Using the spin of an open shell in a 2-RDM bound: 7 electrons in 6 orbitals of the radical C[CH]C=N

The radical C₃H₆N (SMILES C[CH]C=N, with its heavy atoms numbered from the left). Bond lengths in Å: C2–C3 1.39; C3–N 1.30; C3–H9 1.09. We keep 7 electrons in 6 localized ROHF/6-31G* orbitals of the doublet, and freeze the other 24. Filled in the mean field: 1 = σ(C3–H9), 2 = sp(N), 3 = π(C3–N). Half filled: 4 = p(C2) − p(N). Empty: 5 = π*(C2–C3–N), 6 = σ*(C3–H9).

H = Σ h_pq E_pq + ½ Σ (pq|rs)(E_pq E_rs − δ_qr E_ps), where E_pq = a_p†a_q + b_p†b_q, and a and b annihilate up and down electrons. Our bounds are for this finite model, defined by these rounded integrals, with h_pq = h_qp, (pq|rs) = (qp|rs) = (rs|pq) and all others zero. Repulsion integrals under 3 were replaced by their mean field. All energies are in millihartree.
h11 = −2944, h22 = −2942, h33 = −2771, h44 = −1986, h55 = −2393, h66 = −2031, h12 = −44, h16 = −257, h26 = 28, h34 = 214, h35 = 23, h45 = 352
(11|11) = 706, (11|22) = 277, (11|33) = 366, (11|44) = 271, (11|55) = 416, (11|66) = 648, (22|22) = 747, (22|33) = 441, (22|44) = 273, (22|55) = 411, (22|66) = 282, (33|33) = 463, (33|44) = 322, (33|55) = 455, (33|66) = 369, (44|44) = 435, (44|55) = 355, (44|66) = 273, (55|55) = 488, (55|66) = 417, (66|66) = 646
(13|13) = 15, (15|15) = 27, (16|16) = 158, (23|23) = 30, (24|24) = 15, (25|25) = 30, (26|26) = 7, (34|34) = 71, (35|35) = 115, (36|36) = 10, (45|45) = 79, (56|56) = 21
(11|12) = −17, (11|16) = 10, (11|26) = 17, (11|34) = 10, (11|35) = −106, (11|45) = −26, (22|12) = 10, (22|16) = 34, (22|26) = −42, (22|34) = −123, (22|35) = 110, (22|45) = −118, (33|12) = 7, (33|16) = 73, (33|26) = −6, (33|34) = −56, (33|45) = −69, (44|16) = 42, (44|34) = 48, (44|35) = 10, (44|45) = 61, (55|12) = 3, (55|16) = 94, (55|26) = −3, (55|34) = −23, (55|35) = −36, (55|45) = −44, (66|12) = −14, (66|26) = 19, (66|34) = 8, (66|35) = −102, (66|45) = −27
(12|16) = 8, (12|34) = −3, (12|35) = 4, (13|15) = −19, (13|25) = 3, (13|36) = 10, (13|56) = −15, (14|15) = −3, (15|25) = −5, (15|36) = −14, (15|56) = 21, (16|26) = −6, (16|34) = 4, (16|35) = −38, (16|45) = −8, (23|24) = −21, (23|25) = 28, (23|56) = −3, (24|25) = −20, (25|56) = −5, (26|34) = 10, (26|35) = −14, (26|45) = 8, (34|35) = −50, (34|45) = 64, (35|45) = −22, (36|56) = −14

How cheaply can we narrow the window on the energy E of the lowest doublet, and how much comes from its spin alone? The variational 2-RDM (two-electron reduced density matrix) lower bound, or bootstrap, is a semidefinite program. Its unknowns are the one- and two-body moments (expectation values), and it minimizes ⟨H⟩ under conditions that the true state meets. The moments that it finds, the minimizer, need not be those of any state. They can be taken real, and averaged over spin rotations and the changes of orbitals' signs that leave H unchanged. For an open shell, averaging over rotations makes the program smaller but the bound weaker. We start with the sum rules ⟨N⟩ = 7, ⟨E_pq N⟩ = 7⟨E_pq⟩ and ⟨S²⟩ = ¾, and with ⟨O†O⟩ ≥ 0 for every O that removes two electrons (the P condition), adds two (Q) or moves one (G). Our plan from the start is to take the state with Sz = S in place of the average over rotations. In the first step we compare that with some cheap conditions, and then we set a target for the gap. At each later step we try further conditions, going on to larger ones, up to a limit, if none gains much. We shortlist them by their results, and from that list keep the cheapest that meets the target, or else the cheapest that gains at least three quarters as much as the best.

For orbital 1, say, α1 = a1†a1, β1 = b1†b1, α1′ = 1 − α1, n1 = E11, m1 = 2 − n1, q1 = n1 − 1, S1 is its spin, and z1, s1 and d1 project on zero, single and double occupation. A configuration lists the number of electrons in each orbital. The upper bound comes from a trial state, here the lowest doublet eigenvector, at −11546.637. Its main configurations, with their weights rounded down, are 222100 91.7%, 221110 3.8%, 220120 1.8%, 221200 0.96%, 022102 0.68%, 220210 0.41%. Numbers are computed in floating point unless they are called proved. Proved bounds are rounded outwards. Unproved energies and gains can be off by 1 in their last digit, as we round them so that they add up. Working uses the printed numbers, an expectation value given without working uses the unrounded moments, and a 0 may be a small number rounded.

Step 1. P, Q and G give −11553.178, which leaves a gap of 6.541. We show a few of the moments, rounded, in units of 10⁻⁴. We mostly pick ones that differ a lot from the trial state's, or that a test below depends on.
moment | meaning | trial state | minimizer
d5 | π*(C2–C3–N) doubly occupied | 199 | 318
d6 | σ*(C3–H9) doubly occupied | 75 | 94
S1·S4 | spin correlation of σ(C3–H9) and orbital 4 | −3 | 43
S1·S5 | spin correlation of σ(C3–H9) and π*(C2–C3–N) | 3 | 20
S4·S6 | spin correlation of orbital 4 and σ*(C3–H9) | 0 | 46
E53² | a pair from π(C3–N) to π*(C2–C3–N) | −2638 | −2944
E61E53 | electrons from σ(C3–H9) to σ*(C3–H9) and from π(C3–N) to π*(C2–C3–N) | 575 | 876
Against the trial state, the minimizer changes the terms of H that move no electrons by +6.79. Among the others, it saves most on moving a pair from π(C3–N) to π*(C2–C3–N) (−3.51), then two electrons from σ(C3–H9) and π(C3–N) to π*(C2–C3–N) and σ*(C3–H9) (−3.06), then a pair from σ(C3–H9) to σ*(C3–H9) (−1.80).

In this step we search separately for inequalities that involve the total spin, and reserve up to two numbered tests for them, even if other kinds of test promise more. To find the other numbered tests, we scan thousands of simple inequalities and equations at the minimizer, and pick a few that it breaks, favouring short ones with a large estimated gain.

(1) Let T = S1 + S6, the spin of σ(C3–H9) and σ*(C3–H9), and R = S − T. They must couple to spin ½, so T·S = ½(S² + T² − R²) is 0 if T² = 0, and otherwise has these ranges: T² = ¾, −¼ to ¾; T² = 2, −½ to 1. So T² − T·S ≥ 0.
⟨T·R⟩ = ⟨S1·S2 + S1·S3 + S1·S4 + S1·S5 + S2·S6 + S3·S6 + S4·S6 + S5·S6⟩ = 3 + (−12) + 43 + 20 + (−12) + 17 + 46 + (−13) = 92
With T·S = T² + T·R, ⟨T² − T·S⟩ = ⟨−T·R⟩ = −92, which is impossible. The trial state gives 21.9. Mixing in 92/113.9 ≈ 81% of the trial state would repair it, so alone it can close at most that much of the gap.

(2) While σ(C3–H9) holds one electron, the other orbitals have spin 0 or 1, to make ½ in all. Then S1·S = ½(S² + S1² − (S − S1)²) is ¾ or −¼. So S1·S ≤ ¾ s1.
⟨S1·S⟩ = ⟨¾ s1 + S1·S2 + S1·S3 + S1·S4 + S1·S5 + S1·S6⟩ = ¾(12) + 3 + (−12) + 43 + 20 + (−9) = 54
⟨¾ s1 − S1·S⟩ = ¾(12) − 54 = −45, which is impossible. The trial state gives 16.6. So alone it can close at most 45/61.6 ≈ 73% of the gap.

(3) The spin of orbital 4 can couple to σ*(C3–H9) only while that holds one electron, and S4·S6 is −¾ in a singlet and ¼ in a triplet. So S4·S6 ≤ ¼ s6.
⟨¼ s6 − S4·S6⟩ = ¼(22) − 46 = −40.5, which is impossible. The trial state gives 5.9.

Erdahl's T1 condition is ⟨O†O + OO†⟩ ≥ 0 for any sum O of products of three annihilators. The three-body terms cancel. T2 is like T1, but for products of a creator followed by two annihilators. Braces limit O to some orbitals. Doublet or quartet limits O to that spin. We can ask that a few orbitals have a positive reduced density matrix, with only the electron numbers and spins that the other orbitals can complete. Its higher moments are new unknowns, shared with any other condition on those orbitals.
A condition's cost is its number of Lagrange multipliers: one for an equation or inequality, and r(r + 1)/2 for each spin block with r rows, which makes 2034 for P, Q and G. Its least eigenvalue is that of its matrix at the current minimizer, in the moments' units, with a row for each distinct product of operators. Its gain is the rise in the bound when we add it and solve again. A density matrix has a row for each allowed state. Higher moments are chosen to make the least eigenvalue as large as possible, even where kept conditions share them.
Instead of averaging over rotations, we can take the member |ψ⟩ of the multiplet with Sz = S. Its up and down moments are then separate unknowns, the sum rules say that N↑ − 4, N↓ − 3 and S₊ = Σ a_p†b_p annihilate it, and each block has one change in Sz instead of one spin.
To search for good orbitals for a type of condition, we estimate the gains of many choices, solve with up to three of the most promising, and list the best. Other candidates may just take the orbitals of a numbered test. In all we solve with 18 conditions, and list 11.
condition | cost | least eigenvalue | gain
(3) alone | 1 | – | 0.198
(1) alone | 1 | – | 0.515
(2) alone | 1 | – | 0.207
(2) for every choice of orbitals | 6 | – | 0.384
(1) for every choice of orbitals | 15 | – | 0.541
density matrix of {4,6} | 15 | −20 | 0.198
T1 on {2,3,4,5} | 220 | −57 | 1.791
quartet T2 on {1,3,4,5} | 300 | −98 | 1.599
T2 on {3,4,5} | 423 | −112 | 2.053
density matrix of {1,3,4,5} | 846 | −2.6 | 3.462
P, Q and G for Sz = S | 5772 | – | 4.003
Taking Sz = S gains most in this table, but we put a low cap on the others' cost. Adding all of T1 instead would gain 5.276 at a cost of 2695. As planned, we take Sz = S from now on, and the gap falls to 2.538. We set a target of 0.3.

Step 2. The unit is now 10⁻⁵.
moment | meaning | trial state | minimizer
z1 | σ(C3–H9) empty | 764 | 909
m1n6 | holes in σ(C3–H9) times electrons in σ*(C3–H9) | 3174 | 3661
n5n6 | electrons in π*(C2–C3–N) times electrons in σ*(C3–H9) | 346 | 1192
α2 − β2 | spin density of sp(N) | 2 | 87
α4 − β4 | spin density of orbital 4 | 93289 | 93085

The negative eigenvalues of the whole T1 matrix, over spin orbitals, add up to −4369 in those units, with most weight on products of the orbitals 156 (14%), 136 (12%), 146 (6%) and 345 (6%). Those of T2 add up to −24254, led by 5†16 (5%), 3†16 (5%), 1†16 (4%) and 1†15 (4%).

(4) W = S1·S3 − 2 S1·S5 vanishes unless σ(C3–H9) has an unpaired electron. If only orbital 3 has one too, W ≥ −¾, and if only 5 has, W ≥ −½. If both have, W is −¼ in the quartet and ¼ ± ½√7 in the doublets. So, rounding down, W ≥ −(9/8) s1.
⟨(9/8) s1 + S1·S3 − 2 S1·S5⟩ = (9/8)(64) + (−60) − 2(65) = −118, which is impossible. The trial state gives 49. So alone it can close at most 118/167 ≈ 71% of the gap.

(5) In a doublet, the spins of orbital 4 and π*(C2–C3–N) are correlated equally along every axis, since S4·S5 − 3 S4z S5z has spin 2, which can't couple ½ to ½.
⟨S4·S5 − 3 S4z S5z⟩ = ⟨−½ α4α5 + ½ β4α5 + ½ α4β5 − a4†b5†b4a5 − ½ β4β5⟩ = −½(3020) + ½(3110) + ½(2938) − 1526 − ½(105) = −64.5, which is impossible.

(6) X = α6 + β6 − α1′ takes integer values, so X(X − 1) ≥ 0.
⟨½X(X − 1)⟩ = ⟨α1′ − α1′α6 − α1′β6 + α6β6⟩ = 946 − 942 − 903 + 880 = −19, which is impossible. The trial state gives 27.5.

Three sets in braces give the orbitals for each of O's three factors. Spin-resolved P, Q and G count only the part of O|ψ⟩ whose spin equals its Sz = M ≥ 0. With O′ = [S₊, O] and O″ = [S₊, O′], its squared norm is ⟨O†O⟩ − ⟨O′†O′⟩/(2M + 2) + ⟨O″†O″⟩/(2(2M + 2)(2M + 3)). The quadrupole sum rules say that all two-body operators of spin 2 have zero expectation in a doublet.
We solve with 17 conditions, and list 12.
condition | cost | least eigenvalue | gain
(4) alone | 1 | – | 0.056
density matrix of {1,6} | 26 | – | 0.018
T2 on {1,5} | 116 | −109 | 0.045
quadrupole sum rules | 120 | – | 0.157
(4) for every choice of orbitals | 120 | – | 0.060
density matrix of {1,5,6} | 218 | – | 1.019
T1 on {1,6}{1,6}{2,3,4,5,6} | 526 | −230 | 1.110
T1 on {1,3,5,6} | 620 | −214 | 1.228
T2 on {1,3}†{1}{3,4,5,6} | 672 | −133 | 0.444
spin-resolved P | 786 | −157 | 0.056
spin-resolved Q | 786 | −159 | 0.054
spin-resolved G | 3294 | −317 | 0.491
We keep the density matrix of {1,5,6}, and the gap falls to 1.519.

Step 3.
moment | meaning | trial state | minimizer
m1m3 | holes in σ(C3–H9) times holes in π(C3–N) | 328 | 848
q4n6 | excess electrons in orbital 4 times electrons in σ*(C3–H9) | 19 | 391
α2 − β2 | spin density of sp(N) | 2 | 93
α4 − β4 | spin density of orbital 4 | 93289 | 93137
E51E63 | electrons from σ(C3–H9) to π*(C2–C3–N) and from π(C3–N) to σ*(C3–H9) | 1671 | 3138

The negative eigenvalues of T1 add up to −3405, led by 136 (12%), 156 (11%), 356 (9%) and 126 (8%). Those of T2 add up to −16773, led by 5†16 (5%), 6†16 (4%), 3†16 (4%) and 1†16 (4%).

(7) This tests the amplitude for moving an electron from π(C3–N) to π*(C2–C3–N) with the T2 operators u = b3†b1b6, v = a5†a1b6, w = a6†a5b6 and x = a5†a6b6, writing (u,v) for ⟨u†v + vu†⟩.
(u,u) = ⟨β1β3′β6 + β1′β3β6′⟩ = ⟨β1′ − β1′β3′ − β1′β6 + β3′β6⟩ = 925 − 270 − 877 + 225 = 3
(v,v) = ⟨α1α5′β6 + α1′α5β6′⟩ = ⟨β6 + α1′α5 − α1′β6 − α5β6⟩ = 907 + 233 − 859 − 228 = 53
(w,w) = ⟨α5α6′β6 + α5′α6β6′⟩ = ⟨α6 − α5α6 + α5β6 − α6β6⟩ = 951 − 204 + 228 − 841 = 134
(x,x) = ⟨α5′α6β6 + α5α6′β6′⟩ = ⟨α5 − α5α6 − α5β6 + α6β6⟩ = 5777 − 204 − 228 + 841 = 6186
(u,v) = ⟨a5†b1†b3a1⟩ = 98
(u,w) = ⟨a6†b1†b3a5⟩ = 61
(u,x) = ⟨a6†b3†b1a5⟩ = 562
(v,w) = 0
(v,x) = ⟨−a6†a1α5 + a6†a1β6⟩ = −(−57) + (−1) = 56
(w,x) = 0
For O = 12u − 7v − 3w − x, (O,O) = 144(3) + 49(53) + 9(134) + 6186 − 168(98) − 72(61) − 24(562) + 42(0) + 14(56) + 6(0) = −23139, which is impossible. The trial state gives 10718.

(8) In a doublet, the spins of π(C3–N) and orbital 4 are correlated equally along every axis, since 3 S3z S4z − S3·S4 has spin 2, which can't couple ½ to ½.
⟨3 S3z S4z − S3·S4⟩ = ⟨−½ α3′α4 + ½ β3′α4 + ½ α3′β4 + a3†b4†b3a4 − ½ β3′β4⟩ = −½(2898) + ½(4239) + ½(461) + 1104 − ½(4078) = −34, which is impossible.

We solve with 15 conditions, and list 10.
condition | cost | least eigenvalue | gain
(7) with any coefficients | 10 | −114 | 0.053
T2 on {3,6} | 116 | −22 | 0.001
quadrupole sum rules | 120 | – | 0.147
density matrix of {1,3,6} | 218 | – | 0.089
T2 on {3,4,5}†{1,6}{1,6} | 252 | −154 | 0.294
T1 on {1,6}{3,5}{1,2,6} | 548 | −190 | 0.513
T1 on {1,3,5,6} | 620 | −167 | 0.395
spin-resolved P | 786 | −84 | 0.068
spin-resolved Q | 786 | −146 | 0.050
spin-resolved G | 3294 | −248 | 0.206
We keep T1 on {1,6}{3,5}{1,2,6}, and the gap falls to 1.006.

Step 4. The unit is now 10⁻⁴.
moment | meaning | trial state | minimizer
m1m3 | holes in σ(C3–H9) times holes in π(C3–N) | 33 | 70
m1q4 | holes in σ(C3–H9) times excess electrons in orbital 4 | 1 | 32
α2 − β2 | spin density of sp(N) | 0 | 7
α4 − β4 | spin density of orbital 4 | 9329 | 9318
E61E53 | electrons from σ(C3–H9) to σ*(C3–H9) and from π(C3–N) to π*(C2–C3–N) | 575 | 650
Against the trial state, the minimizer changes the terms of H that move no electrons by +1.70. Among the others, it saves most on moving two electrons from σ(C3–H9) and π(C3–N) to π*(C2–C3–N) and σ*(C3–H9) (−0.75), then two electrons from sp(N) and π(C3–N) to orbital 4 and σ*(C3–H9) (−0.33), then two electrons from sp(N) and π(C3–N) to π*(C2–C3–N) and σ*(C3–H9) (−0.27).

The negative eigenvalues of T1 add up to −221, led by 356 (11%), 126 (10%), 146 (9%) and 345 (8%). Those of T2 add up to −1122, led by 5†16 (5%), 3†16 (5%), 1†35 (4%) and 6†16 (4%).

(9) X = α1′ + β4 + β5 − β3′ − α6 takes integer values, so X(X − 1) ≥ 0.
⟨½X(X − 1)⟩ = ⟨β3′ + α6 − α1′β3′ + α1′β4 + α1′β5 − α1′α6 − β3′β4 − β3′β5 + β3′α6 + β4β5 − β4α6 − β5α6⟩ = 686 + 92 − 29 + 17 + 15 − 86 − 405 − 290 + 27 + 7 − 21 − 18 = −5, which is impossible. The trial state gives 4.8. So alone it can close at most 5/9.8 ≈ 51% of the gap.

T2′ extends T2 by letting each of its two squares add its own single annihilators, on any of the same orbitals, to O.
We solve with 25 conditions, and list 12. From a long list like this one we also drop some at random, but never the best of all.
condition | cost | least eigenvalue | gain
(9) alone | 1 | – | 0.015
T2 on {1,2} | 116 | 5.6 | 0.000
quadrupole sum rules | 120 | – | 0.072
density matrix of {1,3,6} | 218 | – | 0.084
T1 on {1,3,5,6} | 620 | −1.9 | 0.012
spin-resolved P | 786 | −4.2 | 0.008
spin-resolved Q | 786 | −7.1 | 0.010
T2 on {3,4,5}†{1,6}{1,2,6} | 1212 | −10 | 0.136
T2′ on {1,2,3,5}†{6}{1,3,6} | 1554 | −5.7 | 0.071
T1 on {1,2,3,4,5} | 2660 | −9.7 | 0.250
spin-resolved G | 3294 | −16 | 0.089
T1 on {4,5,6}{1,4,5,6}{1,2,3,5,6} | 4694 | −14 | 0.359
The last addition has cut the gain of T1 on {1,3,5,6} from 0.395 to 0.012. We keep T1 on {4,5,6}{1,4,5,6}{1,2,3,5,6}, and the gap falls to 0.647.

Step 5. The unit is now 10⁻⁵.
moment | meaning | trial state | minimizer
m2 | holes in sp(N) | 192 | 287
m2n6 | holes in sp(N) times electrons in σ*(C3–H9) | 56 | 241
α2 − β2 | spin density of sp(N) | 2 | 46
α4 − β4 | spin density of orbital 4 | 93289 | 93191
E51E63 | electrons from σ(C3–H9) to π*(C2–C3–N) and from π(C3–N) to σ*(C3–H9) | 1671 | 2149

The negative eigenvalues of T1 add up to −601, led by 355 (13%), 335 (7%), 126 (7%) and 146 (7%). Those of T2 add up to −4710, led by 5†16 (5%), 3†16 (5%), 1†26 (4%) and 6†56 (3%).

(10) In a doublet, the spins of σ(C3–H9) and σ*(C3–H9) are correlated equally along every axis, since S1·S6 − 3 S1z S6z has spin 2, which can't couple ½ to ½.
⟨S1·S6 − 3 S1z S6z⟩ = ⟨½ α1′α6 − ½ β1′α6 − ½ α1′β6 − a1†b6†b1a6 + ½ β1′β6⟩ = ½(834) − ½(799) − ½(795) − 42 + ½(826) = −9, which is impossible.

We solve with 15 conditions, and list 11.
condition | cost | least eigenvalue | gain
quadrupole sum rules | 120 | – | 0.048
density matrix of {1,2,6} | 218 | – | 0.071
spin-resolved Q | 786 | −24 | 0.008
spin-resolved P | 786 | −34 | 0.008
T2 on {1,3,5}†{1}{1,2,3,6} | 1020 | −26 | 0.035
T2 on {1,2,6} | 1422 | −14 | 0.002
T1 on {1,2,3,4,5} | 2660 | −43 | 0.100
spin-resolved G | 3294 | −57 | 0.053
all of T1 | 8610 | −70 | 0.348
T2 on {1,2,3,5,6}†{1,3,6}{1,5,6} | 11030 | −42 | 0.124
T2 on {1,2,3,4,5,6}†{1,6}{1,3,5,6} | 11436 | −41 | 0.149
We keep all of T1, and the gap falls to 0.299.

That meets the target. All three spin-resolved conditions and the quadrupole sum rules, in place of our additions, would leave 1.860. Leaving out each addition in turn would lose 0.001, 0.000, 0.000 and 0.348. So T1 on {4,5,6}{1,4,5,6}{1,2,3,5,6}, the costliest that the target can spare, could now be dropped, which would save 4694 and leave a gap of 0.299. For comparison, P, Q and G for Sz = S would leave 0.300 with all of T1 at a cost of 8610, or 0.018 with all of T2′ at a cost of 109632.

For the conditions that we kept, the Lagrange multipliers write H as a constant plus terms with nonnegative expectation values (a sum-of-squares certificate, too long to print). Rounding them and the trial state, checking in exact arithmetic and rounding the result outwards proves −11546.937 ≤ E ≤ −11546.637.
Evaluating the certificate in the trial state shows where the remaining gap is, rounded so as to add up: 0.004 in P, 0.029 in Q, 0.116 in G, 0.003 in the density matrix of {1,5,6} and 0.147 in all of T1. The other conditions have under 0.001 each.